The one-dimensional soft-Coulomb model of H–He–H

Four electrons on a continuous line repel by w(r) = 1/√(r² + 0.5625), in atomic units. Fixed nuclei of charges 1, 2 and 1 at x = −2.25, 0.75 and 2.25 attract each with v(x) = −1/√((x + 2.25)² + 0.5625) − 2/√((x − 0.75)² + 0.5625) − 1/√((x − 2.25)² + 0.5625). E is the lowest singlet, and E′ the second singlet. Nuclear repulsion is not included.

Bounds, including those on v and orbital energies, are rounded outwards (lower ones down, upper ones up). Gaps come from the printed numbers.

Cutting the line at ±20 with Neumann conditions can only lower E, and v ≥ −0.206 outside. With one, two, three or four electrons out there, their repulsion dropped and the rest bounded as below, the energy is at least −6.054 − 0.206 = −6.260, −4.946 − 2 × 0.206 = −5.358, −2.923 − 3 × 0.206 = −3.541 or −4 × 0.206 = −0.824. So a lower bound for |x| < 20 holds on the whole line, up to −6.260.

At the nuclei, v(−2.25) = −4/3 − 2/√9.5625 − 1/√20.8125 = −2.199, v(0.75) = −1/√9.5625 − 8/3 − 1/√2.8125 = −3.586 and v(2.25) = −1/√20.8125 − 2/√2.8125 − 4/3 = −2.745. Inside the cuts, orbitals 1 to 5 have energies of at least −2.923, −2.054, −1.703, −1.213, −0.861. Dropping w gives E ≥ −2 × 2.923 − 2 × 2.054 = −9.954.

A preliminary trial state gives E ≤ −6.53. Bazley's inequality w ≥ P[P(w + c)⁻¹P]⁻¹P − c holds for any projection P and shift c > 0. If P keeps the orbital products with energy under the cutoff −6.53 + 6c, all others stay at or above −6.53, and a finite matrix gives the bound. Projected singly, the pairs in the orbitals (1,1,2,2), even or odd under exchange, would trade means for harmonic means:
pair | number | ⟨w⟩ | 1/⟨1/(w + 0.02)⟩ − 0.02
(1,1) even | 1 | 0.950 | 0.841
(1,2) odd | 3 | 0.676 − 0.129 ≈ 0.547 | 0.473
(1,2) even | 1 | 0.676 + 0.129 ≈ 0.805 | 0.649
(2,2) even | 1 | 0.650 | 0.463
First order is about −9.954 + 0.950 + 3 × 0.547 + 0.805 + 0.650 ≈ −5.908. The cutoff −6.41 keeps 197 singlets and gives −6.588. The best trial state's main configurations in the first eight orbitals have these uncertified weights.
orbitals | energy | in that matrix's lowest state | in the best trial state
(1,1,2,2) | −2 × 2.923 − 2 × 2.054 = −9.954 | 0.3781 | 0.3731
(1,1,2,3) | −2 × 2.923 − 2.054 − 1.703 = −9.603 | 0.2778 | 0.2757
(1,1,2,4) | −2 × 2.923 − 2.054 − 1.213 = −9.113 | 0.1991 | 0.1978
(1,1,3,3) | −2 × 2.923 − 2 × 1.703 = −9.252 | 0.0341 | 0.0312
(1,2,2,3) | −2.923 − 2 × 2.054 − 1.703 = −8.734 | 0.0214 | 0.0239
(1,1,3,4) | −2 × 2.923 − 1.703 − 1.213 = −8.762 | 0.0215 | 0.0223
(1,1,3,5) | −2 × 2.923 − 1.703 − 0.861 = −8.410 | 0.0143 | 0.0145
all others | – | 0.0537 | 0.0615

Rayleigh–Ritz with walls at ±20 gives upper bounds, and gaps are relative to w's effect, 3.40.
c | cutoff | Neumann states | lower | upper | gap | time
0.02 | −6.41 | 197 | −6.588 | −6.548 | 1.2% | 0.18 s
0.15 | −5.63 | 483 | −6.572 | −6.550 | 0.65% | 0.31 s
0.3 | −4.73 | 1226 | −6.563 | −6.551 | 0.35% | 1.2 s
So −6.563 ≤ E ≤ −6.551. Removing electrons in turn (the least spin is lowest, by Lieb–Mattis) leaves [H–He–H]⁺ in [−6.0512, −6.0472], costing 0.4998 to 0.5158, then [H–He–H]²⁺ in [−4.94503, −4.94481], costing 1.10217 to 1.10639, then [H–He–H]³⁺ in [−2.92233, −2.92232], costing 2.02248 to 2.02271.

The same method encloses the other state.
state | bound without w (inside the cuts) | main orbitals and weight | lower | upper | minus E
second singlet | −9.603 | (1,1,3,3), 42% | −6.291 | −6.279 | [0.260, 0.284]

Moving the three nuclei gives:
spacings | nuclear repulsion | that plus E | E′ − E
2, 0.5 | 2w(0.5) + 2w(2) + w(2.5) = 3.5383 | [−4.001, −3.978] | [0.254, 0.337]
2.5, 1 | 2w(1) + 2w(2.5) + w(3.5) = 2.6456 | [−4.393, −4.372] | [0.264, 0.316]
3, 1.5 | 2w(1.5) + 2w(3) + w(4.5) = 2.0585 | [−4.505, −4.492] | [0.260, 0.284]
3.5, 2 | 2w(2) + 2w(3.5) + w(5.5) = 1.6752 | [−4.536, −4.514] | [0.269, 0.317]
4.5, 3 | 2w(3) + 2w(4.5) + w(7.5) = 1.2178 | [−4.561, −4.539] | [0.411, 0.464]
The total falls at each step outwards.